Coupled CH₃ tops in 2-butanol

In 2-butanol (SMILES CCC(C)O), with the dihedrals O–C–C–C near 60° and C(also bonded to C, H and H)–C–O–H near 175°, top 1 is a CH₃ on C and top 2 a CH₃ on C, with top 1 nearer to the O atom. Let φᵢ be top i's angle from the potential's minimum, right-handed about the bond that points out to it. With pᵢ = −i∂/∂φᵢ, yᵢ = 1 − cos 3φᵢ and sᵢ = sin 3φᵢ, the model on the torus is, in cm⁻¹,

H = 5.51p₁² + 5.53p₂² − 0.5p₁p₂ + 637y₁ + 499y₂ − y₁y₂ − 11s₁s₂.

The potential was fitted to MP2/def2-TZVP energies of relaxed structures (rms error 2 cm⁻¹), and the kinetic terms come from the moments of inertia; the rounded numbers define H. Each pᵢ is conserved modulo 3. Let E(σ₁,σ₂) be the lowest level with pᵢ ≡ σᵢ, and bound E(0,0), E(1,0), E(0,1), E(1,1) and E(1,−1) well enough to order them. All claims are about this model, not about experiment.

Bounds, including derived ones and the separated tops' levels, are rounded outwards (lower ones down, upper ones up), unless marked ≈. The percentage comes from the printed numbers.

First separate the tops, using −0.5p₁p₂ ≥ −0.25(p₁² + p₂²), −y₁y₂ ≥ −0.5(y₁² + y₂²) and −11s₁s₂ ≥ −5.5(s₁² + s₂²), with y² = 2y − s². Then H ≥ h₁ + h₂, with h₁ = 5.26p₁² + 636y₁ − 5s₁² and h₂ = 5.28p₂² + 498y₂ − 5s₂². Plane waves with a bounded tail give their two lowest levels from below: h₁ has 118.824 and 350.317 for σ = 0, and 118.824 and 350.317 for σ = ±1; h₂ has 104.791 and 308.185 for σ = 0, and 104.791 and 308.183 for σ = ±1. The sum of the two tops' lowest levels bounds a sector's lowest level. The smaller sum with one top excited, β, bounds its next level.

sector | separable bound | β
(0,0) | 223.615 | 427.009
(1,0) | 223.615 | 427.009
(0,1) | 223.615 | 427.007
(1,1) | 223.615 | 427.007
(1,−1) | 223.615 | 427.007

Against the upper bound E(0,0) ≤ 230.689453 found below, this is 7.07 too low (3.1% of E(0,0), in 400 ms), whereas the product state closest to the last Ritz vector below gives E(0,0) ≤ 230.712, 0.023 higher. Switching on one coupling at a time (uncertified), −0.5p₁p₂ moves the level by −0.057 and leaves a slack of 5.1; −y₁y₂ moves the level by −0.011 and leaves a slack of 0.022; −11s₁s₂ moves the level by −0.0085 and leaves a slack of 2.0.

In waves with pᵢ = σᵢ + 3kᵢ, the diagonal is the kinetic energy plus 1135, and the elements for a step in (p₁, p₂) are −318 for ±(3, 0), −249 for ±(0, 3), 2.5 for ±(3, 3) and −3 for ±(3, −3). Keep |kᵢ| ≤ M. The Ritz vector's mean and variance, evaluated exactly, go into Temple's inequality with β. In the table it first beats the separable bound at M = 4, where it is 230.7756 − 138.27/(427.009 − 230.7756) ≈ 230.071 for E(0,0). Differences between sectors are taken before the levels' bounds are rounded.

M | E(0,0) | E(1,0) − E(0,0) | E(0,1) − E(0,0) | E(1,1) − E(1,−1) | time
1 | [−1280, 381] | [−1838, 1665] | [−1828, 1665] | [−2037, 2071] | –
2 | [160, 253] | [−96, 95] | [−95, 94] | [−102, 102] | 20 ms
3 | [221, 233] | [−13, 12] | [−12, 12] | [−14, 14] | 30 ms
4 | [230.07, 230.78] | [−1.0, 0.8] | [−0.8, 0.8] | [−1.1, 1.1] | 60 ms
5 | [230.667, 230.692] | [−0.038, 0.026] | [−0.028, 0.025] | [−0.043, 0.043] | 80 ms
6 | [230.68902, 230.68949] | [−0.0009, 0.0005] | [−0.00049, 0.00050] | [−0.0010, 0.0010] | 100 ms
7 | [230.689447, 230.689453] | [−8×10⁻⁶, 10×10⁻⁶] | [2.9×10⁻⁵, 4.1×10⁻⁵] | [−1.3×10⁻⁵, 1.3×10⁻⁵] | 200 ms
8 | [230.689452, 230.689453] | [3.91×10⁻⁶, 4.06×10⁻⁶] | [3.5254×10⁻⁵, 3.5338×10⁻⁵] | [−1.1×10⁻⁷, 1.1×10⁻⁷] | 200 ms
9 | [230.689452, 230.689453] | [4.0121×10⁻⁶, 4.0130×10⁻⁶] | [3.5297×10⁻⁵, 3.5299×10⁻⁵] | [−7×10⁻¹⁰, 6×10⁻¹⁰] | 400 ms
10 | [230.689452, 230.689453] | [4.0127×10⁻⁶, 4.0128×10⁻⁶] | [3.5297×10⁻⁵, 3.5298×10⁻⁵] | [−4.1×10⁻¹², 0.5×10⁻¹²] | 300 ms
11 | [230.689452, 230.689453] | [4.0127×10⁻⁶, 4.0128×10⁻⁶] | [3.5297×10⁻⁵, 3.5298×10⁻⁵] | [−1.809×10⁻¹², −1.796×10⁻¹²] | 500 ms
12 | [230.689452, 230.689453] | [4.0127×10⁻⁶, 4.0128×10⁻⁶] | [3.5297×10⁻⁵, 3.5298×10⁻⁵] | [−1.8030×10⁻¹², −1.8029×10⁻¹²] | 700 ms

The sign of E(1,0) − E(0,0) is fixed at M = 8, the sign of E(0,1) − E(0,0) is fixed at M = 7 and the sign of E(1,1) − E(1,−1) is fixed at M = 11. The last row's bounds also put E(0,1) − E(1,0) in [3.1285×10⁻⁵, 3.1286×10⁻⁵] and E(1,1) − E(0,1) in [4.0127×10⁻⁶, 4.0128×10⁻⁶], so the order in 2-butanol is E(0,0) < E(1,0) < E(0,1) < E(1,1) < E(1,−1). The splitting E(1,0) − E(0,0) is 120.29 to 120.31 kHz. For independent tops the splittings would add; here the mean of E(1,±1) departs from that by an amount in [−7.01×10⁻¹³, −7.00×10⁻¹³]. Alone, and uncertified, −0.5p₁p₂ would make E(1,1) − E(1,−1) equal to −1.8×10⁻¹², and −11s₁s₂ to 5.7×10⁻¹⁷.

Gaps and ratios use the printed bounds unless stated. Intermediate decimals and uncertified values are each rounded from full precision. The conclusions use the row M = 12.